Delsarte–Yudin and Cohn–Woo three-point bounds for 19 particles on the sphere S² with the Riesz repulsion 1/r⁵

N = 19 classical particles lie on the unit sphere in ℝ³, and r is the chord between two. The energy E sums 1/r⁵ over all 171 pairs, and E₀ is its minimum.

Bounds are rounded outwards (lower ones down, upper ones up). The percentages that pairs and triples leave or close come from the printed bounds.

With t = x·y = 1 − r²/2, a pair has f(t) = 1/(2 − 2t)^(5/2). The zonal polynomials of S² are P₁ = t, P₂ = (3t² − 1)/2, P₃ = (5t³ − 3t)/2, P₄ = (35t⁴ − 30t² + 3)/8, P₅ = (63t⁵ − 70t³ + 15t)/8, P₆ = (231t⁶ − 315t⁴ + 105t² − 5)/16, … By the addition theorem, each structure factor S_k = 1 + (2/19) Σ_pairs P_k(t) is a sum of squares. For h = Σ c_k P_k,
E = 180.5 c₀ − 9.5 h(1) + Σ_pairs (f − h) + 9.5 Σ_(k≥1) c_k S_k,
so E₀ ≥ 180.5 c₀ − 9.5 h(1) if h ≤ f and c₁, c₂, … ≥ 0.

Where should h touch f? The uniform moments are ⟨t^j⟩ = 0, 1/3, 0, 1/5, 0, 1/7, 0, … If S₁ to S_m vanished, a particle's 18 partners would have Σ t^j = 19⟨t^j⟩ − 1 = −1, 16/3, −1, 14/5, −1, 12/7, −1, … up to j = m. Rule m, the Gauss or Radau quadrature for these sums, puts w partners at each root t of a polynomial. As f's derivatives are nonnegative, its Hermite interpolant there is an h ≤ f. Each has c_k ≥ 0, and proves E₀ ≥ 9.5 Σ w f. The last column is the rule's own 1 + Σ w P_(m+1)(t), which no real configuration can make negative. All entries are calculated from the unrounded t and w.
m | polynomial | t (w) | f(t) | lower bound | S_(m+1)
1 | 18t + 1 | −1/18 (18) | 0.1544 | 26 | −7.9
2 | (t + 1)(51t − 13) | −1 (4.45), 0.255 (13.55) | 0.03125, 0.3689 | 48.7 | −8.1
3 | 45t² + 6t − 13 | −0.608 (8.82), 0.475 (9.18) | 0.05389, 0.8849 | 81.7 | −4.9
4 | (t + 1)(65t² − 14t − 13) | −1 (1.92), −0.352 (8.92), 0.568 (7.16) | 0.03125, 0.08313, 1.439 | 105.4 | −4.3
5 | 50t³ + 15t² − 24t − 3 | −0.804 (4.6), −0.120 (7.62), 0.624 (5.79) | 0.04043, 0.1333, 2.036 | 123.3 | −1.9
6 | (t + 1)(245t³ + 15t² − 105t − 3) | −1 (0.89), −0.672 (4.98), −0.029 (6.77), 0.639 (5.36) | 0.03125, 0.04891, 0.1648, 2.261 | 128.33 | 0.95
At m = 7, 105t⁴ + 140t³ − 30t² − 60t − 3 has a root outside (−1, 1). Rule 6 has S₈ = 6.8, S₉ = −0.86, S₁₀ = −0.66, S₁₁ = 0.30, S₁₂ = 1.0. Imposing S_k ≥ 0 up to k = 22 gives 129.27.

For an explicit h of degree 5, round the nodes to −0.8, −0.8, −0.1, −0.1, 0.6, 0.6 (doubled where h is tangent). Calculated unrounded and shown to 3 decimals, f's divided differences are
order 0: 0.041, 0.041, 0.139, 0.139, 1.747, 1.747
order 1: 0.056, 0.141, 0.317, 2.297, 10.918
order 2: 0.121, 0.251, 2.829, 12.317
order 3: 0.186, 1.841, 13.554
order 4: 1.182, 8.367
order 5: 5.132
h = 0.041 + 0.056(t + 0.8) + 0.121(t + 0.8)² + 0.186(t + 0.8)²(t + 0.1) + 1.182(t + 0.8)²(t + 0.1)² + 5.132(t + 0.8)²(t + 0.1)²(t − 0.6)
= 0.163 + 0.158t − 0.664t² + 1.75t³ + 7.34t⁴ + 5.132t⁵
= 1.41 + 3.407 P₁ + 3.752 P₂ + 2.981 P₃ + 1.678 P₄ + 0.652 P₅.
Here f − h = (t + 0.8)²(t + 0.1)²(t − 0.6)² f⁽⁶⁾(ξ)/720 ≥ 0, h(1) = 13.88 and E₀ ≥ 122.

Could real particles follow rule 6? Call its shells A, B, C, D. The polynomials ℓ_a = Σ ℓ_ak P_k that are 1 on shell a and 0 on the others are −0.0156 − 0.3281 P₁ − 0.0781 P₂ − 0.7656 P₃, 0.403 − 0.1045 P₁ + 0.9377 P₂ + 1.4453 P₃, 0.2043 − 0.4869 P₁ − 1.6495 P₂ − 0.9584 P₃, 0.4083 + 0.9195 P₁ + 0.7899 P₂ + 0.2787 P₃. Sums of their products would be uniform averages, so a pair in shell c, at t, would carry 19 Σ ℓ_ak ℓ_bk P_k(t)/n_k − ℓ_a(1)δ_bc − ℓ_b(1)δ_ac triangles with the other sides a and b, where n_k = 1, 3, 5, 7 counts harmonics. The table uses the unrounded t and ℓ, and takes each triangle on one of its sides.
ab on c | Gram determinant | count
AA on A | −4 | 0.13
AB on A | −2.795 | −0.293
AC on A | −1.058 | 0.316
AD on A | −0.13 | −0.262
BB on A | −1.806 | 0.689
BC on A | −0.491 | −0.876
BD on A | −0.001 | 5.457
CC on A | −0.003 | 7.138
CD on A | −0.373 | 0.194
DD on A | −1.634 | −0.027
BB on B | −0.961 | −0.317
BC on B | 0.07 | 2.259
BD on B | 0.266 | 1.911
CC on B | 0.546 | 2.239
CD on B | 0.164 | 2.432
DD on B | −0.818 | 0.042
CC on C | 0.998 | 1.48
CD on C | 0.591 | 1.708
DD on C | 0.159 | 1.841
DD on D | 0.297 | 2.001
The count is negative for AB on A, AD on A, BC on A, DD on A and BB on B. The count is positive, although a negative determinant forbids the triangle, for AA on A, AC on A, BB on A, BD on A, CC on A, CD on A and DD on B.

For three distinct particles x, y, z let u = x·y, v = x·z, p = y·z − uv and q = (1 − u²)(1 − v²). The zonal polynomials of the azimuths about x become Q₀ = 1, Q₁ = p, Q₂ = 2p² − q, Q₃ = 4p³ − 3pq, Q₄ = 8p⁴ − 8p²q + q², Q₅ = 16p⁵ − 20p³q + 5pq², … Averaged over triples, M_k[i, j] = 17⟨u^i v^j Q_k⟩ + ⟨u^(i+j) (1 − u²)^k⟩ is positive semidefinite, by the same addition theorem, and the Gram determinant requires q ≥ p². A semidefinite program adds this up to total degree D, and interval arithmetic verifies its bound.
D | moments | nearest shells t (w) with w > 0.06, uncertified | lower bound | seconds
12 | 101 | …, −0.87 (0.7), −0.67 (4.2), −0.16 (3.2), 0.06 (4), 0.64 (5.2) | 129.28 | 0.9
14 | 146 | …, −0.19 (2.2), 0.02 (4.5), 0.26 (0.3), 0.6 (1.3), 0.65 (3.9) | 130.38 | 3.0
16 | 203 | …, −0.15 (3.2), 0.06 (3.6), 0.4 (0.4), 0.64 (3.7), 0.68 (1.4) | 131.43 | 10

The best of 1000 numerical descents has, numerically, the point group C2, 10 kinds of site and the Delaunay coordinations 5 (×12), 6 (×7), with t from −1 to 0.701. Its verified energy gives 131.43 ≤ E₀ ≤ 135.02. Pairs alone leave 4.3% of the upper bound. Triples close 0.2% of that at D = 12, 19.3% at D = 14 and 37.6% at D = 16, leaving 2.7%.

At D = 16 the gain over pairs (uncertified) falls to 93% without M₀, 25% without M₁, 49% without M₂, 39% without M₃, 74% without M₄ and 68% without M₅. It stays above 95% without q ≥ p². These tests don't cover the other constraints. S₁ to S₁₀ are 0, 0.0039, 0.00054, 0.0038, 0.0012, 0.10, 1.6, 4.7, 0.42, 0 in the relaxed optimum (where 0 means under 10⁻⁴) and 1.3×10⁻⁷, 0.0072, 0.010, 0.0043, 0.021, 0.32, 1.3, 4.6, 0.39, 0.11 in the trial. On the trial, the certificate's slack comes from penalized triangles (56%), M₂ (11%), M₁ (10%), M₅ (8%) and smaller terms (15%). No pair's slack can exceed the gap, so interval bounds on it show that a ground state has every r ≥ 0.52.